Sturmian bounds for HeH₄⁵⁺ as a piece of the body-centred cubic lattice

Nuclei 1–5, of charges 1, 1, 1, 2, 1, are fixed at (0,0,0), (0,0,2), (0,2,2), (1,1,1) and (2,2,2), in units of 2.5/√3. An electron in ℝ³, at distances r₁, …, r₅ from them, has H = −½Δ − 1/r₁ − 1/r₂ − 1/r₃ − 2/r₄ − 1/r₅ in atomic units. We enclose its ground energy E.

Bounds are rounded outwards (lower ones down, upper ones up), and the ratios Mv/v up for E's lower bound and down for its upper one. Gaps and percentages of −E come from the printed bounds.

The point group C₂ makes the sites within {1,5} and {2,3} equivalent. The table gives the distances Rᵢⱼ, the potential of the other charges Zⱼ, and ⟨H⟩ (rounded up) in each nucleus's own 1s orbital. Distances, overlaps and matrices are shown rounded, but used unrounded.
site | to 1 | to 2 | to 3 | to 4 | to 5 | Σ Zⱼ/Rᵢⱼ | 1s energy
1 | 0 | 2.89 | 4.08 | 2.5 | 5 | 1.59 | −2.06
2 | 2.89 | 0 | 2.89 | 2.5 | 4.08 | 1.74 | −2.21
4 | 2.5 | 2.5 | 2.5 | 0 | 2.5 | 1.60 | −3.59
Site 4 gives E ≤ −3.59, and merging all 6 units of charge gives E ≥ −18.

In the inner product of −½Δ + k²/2, k/rᵢ = Σₙ Pᵢₙ/n, where Pᵢₙ projects on the n² Sturmians of shell n about site i (hydrogen orbitals, all with exponent k). So H ≥ −k²/2 exactly when K = Σ ZᵢPᵢₙ/n is at most k (Birman–Schwinger). Past shell N, replacing 1/n by 1/(N+1) raises K and gives a lower bound on E, while replacing it by 0 gives an upper bound. As Σₙ Pᵢₙ = 1, either leaves a finite matrix.

For N = 1, K ≤ 3 + ½Σ ZᵢPᵢ₁, and that sum's nonzero eigenvalues are those of Mᵢⱼ = S(Rᵢⱼ)Zⱼ, with the overlap S(R) = (1+kR)e^(−kR). For a positive v, the top one lies between the least and greatest (Mv)ᵢ/vᵢ (Collatz–Wielandt). At k = 4.1, S(2.5) = 0.00040 and the rest are under 0.0005. With v = 1 the greatest ratio is 2.002. So K ≤ 3 + 2.002/2 ≤ 4.1, and E ≥ −8.405.
For the upper bound, K ≥ Σ ZᵢPᵢ₁. At k = 2, S(2.5) = 0.040, S(2.89) = 0.021, S(4.08) = 0.0026 and the rest are under 0.0005. Here are M, with its columns summed over equivalent sites, and a v:
M | 1,5 | 2,3 | 4 | v | Mv/v
1 | 1.000 | 0.024 | 0.081 | 1 | 2.075
2 | 0.024 | 1.021 | 0.081 | 1 | 2.095
4 | 0.081 | 0.081 | 2 | 13 | 2.012
So K reaches 2.012 ≥ 2, and E ≤ −2.

More shells, with k tuned, give these bounds in interval arithmetic. Only functions invariant under C₂ are needed, as the ground state is positive.
N | functions | tail 6/(N+1) | lower | upper | gap/(−E) | time
1 | 3 | 3 | −8.01 | −2.02 | 167% | 40 ms
2 | 13 | 2 | −5.56 | −2.18 | 94% | 30 ms
3 | 36 | 3/2 | −4.52 | −2.60 | 54% | 40 ms
4 | 76 | 6/5 | −4.04 | −3.02 | 28% | 50 ms
6 | 229 | 6/7 | −3.75 | −3.43 | 8.9% | 0.1 s
8 | 512 | 2/3 | −3.68 | −3.52 | 4.5% | 0.4 s
12 | 1628 | 6/13 | −3.633 | −3.580 | 1.5% | 4.4 s
From N = 8 to 12 the gap falls like N^−2.7. At N = 12 the printed upper bound still doesn't beat site 4's single orbital, −3.59. An uncertified Ritz calculation in 260 Gaussians gives −3.611.

A cut only misprices the weight beyond it. Here, uncertified, are the N = 12 trial state's weights ⟨Pᵢₙ⟩ in percent, the Gaussians' ⟨1/rᵢ⟩ = −∂E/∂Zᵢ, and the same derivative of the N = 2 lower bound.
site | n=1 | 2 | 3 | 4 | 5 | 6 | 7 | n>7 | ⟨1/rᵢ⟩ | at N=2
1 | 0.2 | 1.4 | 8.3 | 23.2 | 27.4 | 13.3 | 7.0 | 19.2 | 0.401 | 1.11
2 | 0.2 | 1.9 | 9.6 | 24.5 | 26.1 | 11.6 | 6.9 | 19.2 | 0.411 | 1.11
4 | 89.0 | 10.2 | 0.7 | 0.1 | <0.1 | <0.1 | <0.1 | <0.1 | 1.98 | 3.33
So ⟨−½Δ⟩ ≈ −3.611 + 2×0.401 + 2×0.411 + 2×1.98 ≈ 2.0. Cutting only some sites from 8 shells to 2 drops the lower bound from −3.674 to −4.449 for {1,5} (22% of −E), −4.445 for {2,3} (22%) and −3.675 for {4} (0.028%).

Taking one nucleus away, with the others fixed, releases its repulsion less the rise in E:
removed | N | new E | repulsion lost | net energy released
1 | 11 | [−3.237, −3.183] | [1.591, 1.592] | [1.14, 1.25]
2 | 10 | [−3.234, −3.164] | [1.737, 1.738] | [1.26, 1.40]
4 | 11 | [−1.5740, −1.5664] | 3.2 | [1.133, 1.194]
Losing nucleus 2 provably releases most among these.